7 repelling beads joined by 10 springs

Classical beads a to g move in three dimensions. Each of the springs ab, ac, bc, bd, cd, de, dg, ef, eg, fg has the energy r²/2, and each of the 21 pairs of beads adds 1/r, r being their distance. Springs can cross. Enclose the lowest energy E₀.

Bounds are rounded outwards (lower ones down, upper ones up), the best c down, and energies in other dimensions up. Gaps come from the printed bounds.

For any w > 0, 1/r ≥ m(w) − wr²/2 with m = (3/2)w^(1/3), and equality at w = 1/r³. Giving each pair a weight w leaves Σ m(w) plus a quadratic form in the positions, with the matrix Ω = L − L(w), where L is the springs' graph Laplacian and L(w) that of the weights. So Ω ⪰ 0 proves E₀ ≥ Σ m(w).

Equal weights. The degrees are 2, 3, 3, 4, 3, 2, 3, and det(λ − L) = λ(λ − 4)²(λ² − 4λ + 2)(λ² − 8λ + 14). Its lowest nonzero root, 0.5858, must cover the eigenvalue 7w of L(w), so w = 0.08368 (rounded down) and E₀ ≥ 13.77.

Paths. There are 10, 6, 4, 1 pairs at graph distances D = 1, 2, 3, 4. Try w = c/D³. By Cauchy–Schwarz a pair's r² is at most D times the sum of r² along a shortest path, so it loads each spring there by c/D², shared equally among such paths. The loads, divided by c, are
bd cd de dg: 1 + (5/2)/4 + 2/9 + (1/2)/16 = 1.8785
ab ac ef fg: 1 + (1/2)/4 + 1/9 + (1/2)/16 = 1.2674
bc eg: 1
Loads up to 1 keep Ω ⪰ 0, so c ≈ 0.5323. The unrounded c gives m ≈ 1.2157, 0.6078, 0.4052, 0.3039 and E₀ ≥ 17.72. Testing Ω directly allows c = 0.5675, for 18.11.

Free weights. E is convex in the Gram matrix of the beads, so its minimum in 6 dimensions is easy to find, and its unrounded distances give the best w, here rounded down.
pairs | D | r | w | m
ab ac ef fg | 1 | 1.087 | 0.779 | 1.38018
bc eg | 1 | 0.918 | 1.29 | 1.63288
bd cd de dg | 1 | 1.277 | 0.48 | 1.17446
ad df | 2 | 2.177 | 0.0969 | 0.68897
be bg ce cg | 2 | 2.470 | 0.0663 | 0.60710
ae ag bf cf | 3 | 3.400 | 0.0254 | 0.44093
af | 4 | 4.353 | 0.0121 | 0.34437
Ω has the diagonal 0.282, 0.293, 0.293, 1.886, 0.293, 0.282, 0.293, and exact elimination finds only the positive pivots 0.282, 0.120, 0.006, 0.187, 0.003, 0.003. So E₀ ≥ 19.3987. Weights of 14 digits (<0.01 s) give 19.402428, and with the best of 150 descents in 3D,
19.402428 ≤ E₀ ≤ 19.402429.

Relative to the upper bound, the gap is 29% with equal weights, 8.7% with paths, 6.7% with the best c and under 0.0001% with free weights. The relaxed optimum spans 3 dimensions (numerically), with Σx² = 15.2, 0.422, 0.422 along its principal axes. The best energies found in 1D (20.6926) and in 2D (19.4054) obey the same bound.